The vorticity at which a superconducting disc nucleates in a non-uniform field

The linearized Ginzburg–Landau operator H = (−i∇ − A)² acts on the continuum disc r < 1, with ∂ψ/∂r = 0 at r = 1. The field is B = 4r², plus a line of 0.25 flux quanta at the centre, where ψ vanishes, so A_φ = 0.25/r + r³. Which angular factor e^(imφ) has the lowest level E, and what is E?

Bounds are rounded outwards (lower ones down, upper ones up). Gaps come from the printed numbers.

The enclosed flux is Φ = 0.25 + r⁴ quanta, and sector m has the potential (m − Φ)²/r². Since 0.25 ≤ Φ ≤ 1.25, any m < 0 or m > 2 has a higher potential everywhere than the nearer of those two, and can't be lowest. Put x = r² and write the radial function as r^|m − 0.25| f(x). For f > 0 obeying the boundary conditions, a sector's lowest level lies within the range of Hf/f (Barta). When its numerator and denominator are expanded in x^j(1 − x)^(n − j), with n the larger degree, Hf/f is a weighted mean of the ratios of their coefficients. Numerical solutions suggest separating the sectors at 1.5.

m = 0: Hf = [−8x f″ − 10f′ + (x + 2x³)f]/2, with f′(1) = −(1/8)f(1).
  f = 29 − 7x + 2x², f′ = −7 + 4x,
  Hf/f = (70 − 43x − 7x² + 60x³ − 14x⁴ + 4x⁵)/(58 − 14x + 4x²).
The ratios are 70/58 ≈ 1.21, 307/276 ≈ 1.11, 521/528 ≈ 0.99, 481/508 ≈ 0.95, 263/246 ≈ 1.07, 70/48 ≈ 1.46, all below 1.5.

m = 1: Hf = [−8x f″ − 14f′ − (3x − 2x³)f]/2, with f′(1) = −(3/8)f(1).
  f = 22 − 5x − 2x² + x³, f′ = −5 − 4x + 3x²,
  Hf/f = (70 + 22x − 75x² + 50x³ − 13x⁴ − 4x⁵ + 2x⁶)/(44 − 10x − 4x² + 2x³).
The ratios are 70/44 ≈ 1.59, 442/254 ≈ 1.74, 1085/606 ≈ 1.79, 1370/766 ≈ 1.79, 957/542 ≈ 1.77, 350/204 ≈ 1.72, 52/32 ≈ 1.63, all above 1.5.

m = 2: Hf = [−8x f″ − 22f′ − (7x − 2x³)f]/2, with f′(1) = −(7/8)f(1).
  f = 15 − 7x, f′ = −7,
  Hf/f = (154 − 105x + 49x² + 30x³ − 14x⁴)/(30 − 14x).
The ratios are 154/30 ≈ 5.13, 511/106 ≈ 4.82, 658/138 ≈ 4.77, 429/78 ≈ 5.50, 114/16 ≈ 7.13, all above 1.5.

So the ground state has m = 0. Polynomials fitted to flatten Hf/f about the numerical energies, checked exactly, for it and for m = 1, which lies about 0.596 higher:
degree | E ≥ | E ≤ | m = 1 level ≥ | ≤ | E's gap/splitting | seconds
3 | 1.102 | 1.153 | 1.707 | 1.741 | 0.086 | 0.008
4 | 1.1275 | 1.1290 | 1.7209 | 1.7271 | 0.0025 | 0.009
6 | 1.128277 | 1.128318 | 1.724023 | 1.724071 | 6.9e-5 | 0.01
8 | 1.128297285 | 1.128297310 | 1.72404627 | 1.72404649 | 4.2e-8 | 0.02

The candidate sectors' lowest levels are about 1.128 (m = 0), 1.724 (m = 1) and 5.680 (m = 2).

The lowest sector as B is scaled, with the flux line fixed:
factor | m | lower | upper
0.3 | 0 | 0.6966 | 0.6967
0.55 | 0 | 0.8214 | 0.8215
0.85 | 0 | 1.0145 | 1.0146
1 | 0 | 1.1282 | 1.1283
1.1 | 0 | 1.2102 | 1.2103